A sum of squares for three coupled anharmonic coordinates

(a) A particle in three dimensions has H = −∇² + V with V = x⁴/4 + x²z²/4 + y⁴/2 + yz/4 + z² (ħ²/2m = 1). E₀ is its lowest energy. Enclose E₀ between a sum of squares and a Gaussian.
(b) As in (a), with V = x⁴/4 + x²z²/4 + y⁴/2 + yz/2 + z².
(c) As in (a), with V = x⁴/4 + x²z²/4 + y⁴/2 + 2yz + z².

Bounds are rounded outwards (lower ones down, upper ones up). Gaps and percentages come from the rounded numbers as printed.

(a) For any real vector field W, H = ΣAᵢ†Aᵢ + U with Aᵢ = ∂ᵢ + Wᵢ and U = V + div W − |W|². So E₀ ≥ min U.

W = (3x/4, 3y/4, 3z/4) has div W = 9/4 and |W|² = 9x²/16 + 9y²/16 + 9z²/16, so
  U = x⁴/4 + x²z²/4 + y⁴/2 − 9x²/16 − 9y²/16 + yz/4 + 7z²/16 + 9/4
    = (1/4)(x² − y²/6 − 9/8)² + (71/144)(y² − 201/284)² + x²y²/12 + x²z²/4 + (1/24)(y + 3z)² + z²/16 + 479/284
and E₀ ≥ 479/284 > 1.68.

W = (2x/3, 5y/6, 11z/12) has div W = 29/12 and |W|² = 4x²/9 + 25y²/36 + 121z²/144, so
  U = x⁴/4 + x²z²/4 + y⁴/2 − 4x²/9 − 25y²/36 + yz/4 + 23z²/144 + 29/12
    = (1/4)(x² − 8/9)² + (1/2)(y² − 59/72)² + x²z²/4 + (1/8)(y + z)² + 5z²/144 + 6509/3456
and E₀ ≥ 6509/3456 > 1.88.

Upper bound. Let ψ² be Gaussian with covariance C = [[α, 0, 0], [0, β, κ], [0, κ, δ]] and mean 0, so that its kinetic energy is tr C⁻¹/4. Here ⟨V⟩ = 3α²/4 + αδ/4 + 3β²/2 + κ/4 + δ. With α = 1/2, β = 1/2, δ = 1/2 and κ = 0, E₀ ≤ (1/2 + 1/2 + 1/2) + (3/16 + 1/16 + 3/8 + 1/2) = 21/8 < 2.63.

So 1.88 ≤ E₀ ≤ 2.63, a gap of 29% of the zero-point energy (2.57). Numerically (uncertified) E₀ ≈ 2.573. On the same scale the lower bounds 1.68 and 1.88 miss it by 35% and 27%, and the upper by 2.2%.

(b) W = (3x/4, 3y/4, 3z/4) has div W = 9/4 and |W|² = 9x²/16 + 9y²/16 + 9z²/16, so
  U = x⁴/4 + x²z²/4 + y⁴/2 − 9x²/16 − 9y²/16 + yz/2 + 7z²/16 + 9/4
    = (1/4)(x² − 9/8)² + (1/2)(y² − 3/4)² + x²z²/4 + (3/16)(y + 4z/3)² + 5z²/48 + 423/256
and E₀ ≥ 423/256 > 1.65.

W = (2x/3, 5y/6, 5z/6) has div W = 7/3 and |W|² = 4x²/9 + 25y²/36 + 25z²/36, so
  U = x⁴/4 + x²z²/4 + y⁴/2 − 4x²/9 − 25y²/36 + yz/2 + 11z²/36 + 7/3
    = (1/4)(x² − 8/9)² + (1/2)(y² − 17/18)² + x²z²/4 + (1/4)(y + z)² + z²/18 + 365/216
and E₀ ≥ 365/216 > 1.68.

Upper bound. Here ⟨V⟩ = 3α²/4 + αδ/4 + 3β²/2 + κ/2 + δ. With α = 1/2, β = 1/2, δ = 1/2 and κ = 0, E₀ ≤ (1/2 + 1/2 + 1/2) + (3/16 + 1/16 + 3/8 + 1/2) = 21/8 < 2.63.

So 1.68 ≤ E₀ ≤ 2.63, a gap of 37% of the zero-point energy (2.56). Numerically (uncertified) E₀ ≈ 2.563. On the same scale the lower bounds 1.65 and 1.68 miss it by 36% and 34%, and the upper by 2.6%.

(c) W = (x/2, y/2, z/2) has div W = 3/2 and |W|² = x²/4 + y²/4 + z²/4, so
  U = x⁴/4 + x²z²/4 + y⁴/2 − x²/4 − y²/4 + 2yz + 3z²/4 + 3/2
    = (1/4)(x² − 1/2)² + (1/2)(y² − 19/12)² + x²z²/4 + (4/3)(y + 3z/4)² + 53/288
and E₀ ≥ 53/288 > 0.18.

W = (2x/3, y/3, z/3) has div W = 4/3 and |W|² = 4x²/9 + y²/9 + z²/9, so
  U = x⁴/4 + x²z²/4 + y⁴/2 − 4x²/9 − y²/9 + 2yz + 8z²/9 + 4/3
    = (1/4)(x² − 8/9)² + (1/2)(y² − 49/36)² + x²z²/4 + (5/4)(y + 4z/5)² + 4z²/45 + 181/864
and E₀ ≥ 181/864 > 0.20.

W = (2x/3, y + z/2, y/2 + 5z/6) has div W = 5/2 and |W|² = 4x²/9 + 5y²/4 + 11yz/6 + 17z²/18, so
  U = x⁴/4 + x²z²/4 + y⁴/2 − 4x²/9 − 5y²/4 + yz/6 + z²/18 + 5/2
    = (1/4)(x² − 8/9)² + (1/2)(y² − 17/12)² + x²z²/4 + (1/6)(y + z/2)² + z²/72 + 3367/2592
and E₀ ≥ 3367/2592 > 1.29.

Upper bound. Here ⟨V⟩ = 3α²/4 + αδ/4 + 3β²/2 + 2κ + δ. With α = 1/2, β = 1/2, δ = 3/4 and κ = −1/4, E₀ ≤ (1/2 + 3/5 + 2/5) + (3/16 + 3/32 + 3/8 − 1/2 + 3/4) = 77/32 < 2.41.

So 1.29 ≤ E₀ ≤ 2.41, a gap of 40% of the zero-point energy (2.83). Numerically (uncertified) E₀ ≈ 2.328. On the same scale the lower bounds 0.18, 0.20 and 1.29 miss it by 76%, 75% and 37%, and the upper by 2.9%.